A two-dimensional donor with mass ratio 5, odd in x: finding a lower bound with a short, complete proof

An electron moves in the xz plane at distance r from a charge 1 fixed at the origin, and at distance ρ from the z axis. Its mass is 5 along z and 1 across, so throughout, the z terms of ∇² and of products of gradients are divided by 5. E is the lowest level that is odd in x. In the crystal's effective atomic units
  H = −∇²/2 + V, with V = −1/r.
A large variational calculation gives a computed E, which guides the searches but is not used in the proofs. The task is to prove a lower bound without a basis set, and to find an upper bound.

The configurations are 0 ≤ ρ ≤ r. The lowest state is unique and has no nodes beyond those that its symmetry forces, so it is χ times a function of r and ρ², where χ = x. As ∇²χ = 0, ∇²(χf) = χΔf, where Δf = ∇²f + 2∇χ·∇f/χ. Then, off the axis,
  |∇r|² = 1/5 + 4ρ²/(5r²), |∇ρ|² = 1, ∇r·∇ρ = ρ/r, Δr = 3/r − 4ρ²/(5r³), Δρ = 2/ρ.

The local energy of φ = χ exp(−S) is
  W = Hφ/φ = V + ΔS/2 − |∇S|²/2.
For any state ψ of this form, integration by parts gives ⟨ψ|H − W|ψ⟩ = ∫|∇ψ − ψ∇φ/φ|²/2 ≥ 0, so E ≥ inf W (Barta's inequality). Here S must be finite inside the region. It may have cusps, but no kink across a line, which would add a delta function to W. To be checked by hand, the proof must be short, so allow at most 25 terms in the numerator of W minus a constant, as one fraction in r and ρ. Limits are for ε → 0⁺. Proved bounds are rounded outwards, the window comes from the printed bounds, and its percentage is rounded up.

A beam search adds simple terms to S one at a time, within that limit, with constants sized from the variational calculation. At each step it keeps up to three forms of S, judged by their gap to the computed E and the length of the numerator, and in all it tries about 80. The steps below retrace the start of the winning form, and show in hindsight that all but the last fall short of the final bound. Each new term is compared with others that are picked afterwards, from those that do clearly worse, or from the best few of those that are too long for the search.

Start with S = αr, for which
  W = (3α − 2)/(2r) − 2αρ²/(5r³) − α²/10 − 2α²ρ²/(5r²).
A search over simple configurations finds a few that bound inf W from above.
  At r = ε, ρ = ε (at the origin, perpendicular to the axis), εW tends to C₁ = 11α/10 − 1, which must not be negative.
  At r = 1/ε, ρ = 1/ε (far away, perpendicular to the axis), W tends to W₁ = −α²/2.
So inf W ≤ W₁ + C₁ = −α²/2 + 11α/10 − 1 = −79/200 − (10α − 11)²/200. Whatever the coefficients, that is at most −0.395.

Some candidates for a term βf, with all the coefficients optimized (computed):
  f | terms in the numerator | best β | inf W
  ρ² | 6 | no gain (meaning under about 1% of what is left to gain)
  rρ²/(10 + r²) | 31 | no gain
  ρ²/r | 7 | −0.21 | −0.380
  ρ⁴/(r³(5 + r)) | 28 | no gain
  ln(1 + r² − ρ²) | 18 | no gain
Another candidate within the limit, ρ⁴/r³, does better at this step. But the winning form has f = ρ²/r, for which Δf = 6/r − 33ρ²/(5r³) + 12ρ⁴/(5r⁵), so that S = αr + βρ²/r and
  W = (3α + 6β − 2)/(2r) − (4α + 33β)ρ²/(10r³) + 6βρ⁴/(5r⁵) − 2β²ρ²/r² − (α − βρ²/r²)²/10 − 2ρ²(α − βρ²/r²)²/(5r²) − 2βρ²(α − βρ²/r²)/r².
A search over simple configurations finds a few that bound inf W from above.
  At r = ε, ρ = ε (at the origin, perpendicular to the axis), εW tends to C₁ = 11α/10 + 9β/10 − 1, which must not be negative.
  At r = ε, ρ = 0 (at the origin, along the axis), εW tends to C₂ = 3α/2 + 3β − 1, which must not be negative.
  At r = 1/ε, ρ = 1/ε (far away, perpendicular to the axis), W tends to W₁ = −α²/2 − αβ − β²/2.
So inf W ≤ W₁ + 3C₁/4 + C₂/10 = −α²/2 − αβ − β²/2 + 39α/40 + 39β/40 − 17/20 = −1199/3200 − (40α + 40β − 39)²/3200. Whatever the coefficients, that is at most −0.374.

Some candidates for a term γf, with all the coefficients optimized (computed):
  f | terms in the numerator | best γ | inf W
  ρ²/(r(1 + r)) | 23 | 0.18 | −0.365
  r²/(1 + r) | 23 | −0.13 | −0.375
  ln(1 + r² − ρ²) | 27 | no gain
  ρ²/(1 + r) | 23 | −0.19 | −0.365
  ρ⁴/r³ | 10 | −0.070 | −0.362
  ρ²/(2 + r)² | 31 | no gain
Another candidate within the limit, ρ⁶/r⁵, does better at this step. But the winning form has f = ρ⁴/r³, for which Δf = 20ρ²/r³ − 153ρ⁴/(5r⁵) + 12ρ⁶/r⁷, so that S = αr + βρ²/r + γρ⁴/r³.
The winning form has one more term, ln(1 + r), which raises inf W to about −0.340 (computed). But no short proof is found beyond this step, so stop here.
This step's optimum has α ≈ 1.10, β ≈ −0.179 and γ ≈ −0.0698. To leave room to round the coefficients, aim for E ≥ −0.37. The best bound proved along the way is E ≥ −0.344, with S = 6r/5 − ρ²/(5r) − ρ⁴/(5r³) + 3 ln(1 + r)/20, but its proof is not short enough to check by hand.

Round the coefficients to fractions one at a time, optimizing the rest again. Repeat with larger denominators, and keep the shortest proof found. With S = 28r/25 − ρ²/(5r) − 3ρ⁴/(50r³),
  ∂S/∂r = 28/25 + ρ²/(5r²) + 9ρ⁴/(50r⁴)
  ∂S/∂ρ = −2ρ/(5r) − 6ρ³/(25r³)
  ΔS = 54/(25r) − 97ρ²/(125r³) + 339ρ⁴/(250r⁵) − 18ρ⁶/(25r⁷)
Multiply W + 0.37 by D = 25000r¹⁰, which is positive, one part at a time:
  D(V + 0.37) = 9250r¹⁰ − 25000r⁹
  DΔS/2 = 27000r⁹ − 9700r⁷ρ² + 16950r⁵ρ⁴ − 9000r³ρ⁶
  D|∇S|²/2 = (56r⁴ + 10r²ρ² + 9ρ⁴)²(r² + 4ρ²) − 40r²ρ²(56r⁴ + 10r²ρ² + 9ρ⁴)(5r² + 3ρ²) + 80r⁴ρ²(5r² + 3ρ²)²
    = 3136r¹⁰ + 4464r⁸ρ² − 732r⁶ρ⁴ + 2332r⁴ρ⁶ − 279r²ρ⁸ + 324ρ¹⁰
  N = D(W + 0.37) = 2000r⁹ − 9700r⁷ρ² + 16950r⁵ρ⁴ − 9000r³ρ⁶ + 6114r¹⁰ − 4464r⁸ρ² + 732r⁶ρ⁴ − 2332r⁴ρ⁶ + 279r²ρ⁸ − 324ρ¹⁰
Put ρ = rv, with r ≥ 0 and 0 ≤ v ≤ 1. Then
  N = r⁹N₁
  N₁ = 2000 + 6114r − 9700v² − 4464rv² + 16950v⁴ + 732rv⁴ − 9000v⁶ − 2332rv⁶ + 279rv⁸ − 324rv¹⁰
    = 1925(1 − 2v²)²(1 − v²) + (1 − v²)(75 + 4464r + 1300v⁴ + 687rv⁴ + 279rv⁸) + 5r(1 − v⁶)(329 + 9v⁴) + 5r + 250v⁴
In the final forms, every term is a product of squares and of factors that are nonnegative in the allowed ranges, so W ≥ −0.37 everywhere, and E ≥ −0.37.

For an upper bound, try ψ = χP exp(−S), with S = αr and P a polynomial. With the parameters optimized (computed), a constant polynomial gives −0.2778. Add up to three more terms, one at a time, for as long as each closes at least 5% of the gap to the computed E and leaves the working short.
For the first of them, eight candidates are tried. The best, and a few of those that do clearly worse, would give:
  r: −0.2778
  r⁴: −0.2778
  r² − ρ²: −0.2928
  ρ²: −0.2992
  rρ²: −0.2827
Keep ρ².
The other seven are tried for the next term, and are listed in the same way:
  r³: −0.3010
  r: −0.2992
  r² − ρ²: −0.3014
Keep r² − ρ².
The other six are tried for the next term, and are listed in the same way:
  r⁴: −0.3016
  r: −0.3032
  ρ⁴: −0.3014
Keep r.

Take S = 5r/4 and P = 5 + ρ² − (r² − ρ²) + r. By the variational principle E ≤ ⟨WP² + |∇P|²/2⟩/⟨P²⟩, where ⟨X⟩ is the mean of X with weight |χ|² exp(−2S). Here
  W = V + ΔS/2 − |∇S|²/2 = 7/(8r) − ρ²/(2r³) − 5/32 − 5ρ²/(8r²)
  P² = 25 + 10r − 9r² + 20ρ² − 2r³ + 4rρ² + r⁴ − 4r²ρ² + 4ρ⁴
  |∇P|²/2 = 1/10 + 2ρ²/(5r²) − 2r/5 + 12ρ²/(5r) + 2r²/5 + 8ρ²/5
Averaged over directions with weight |χ|², ρ² → 3r²/4, ρ⁴ → 5r⁴/8 and ρ⁶ → 35r⁶/64. The radial integral has the weight r³, with r from 0 to ∞. Every integrand is then a polynomial times an exponential, and ∫rⁿ exp(−kr) = n!/kⁿ⁺¹.
With the exact means, ⟨P²⟩ = 9829/125 and ⟨WP² + |∇P|²/2⟩ ≈ −23.828, which proves E ≤ −0.3030.

Together, −0.37 ≤ E ≤ −0.3030, a window of 0.067. The continuum for this symmetry starts at 0, so the state is bound, and the window is at most 23% of its binding energy.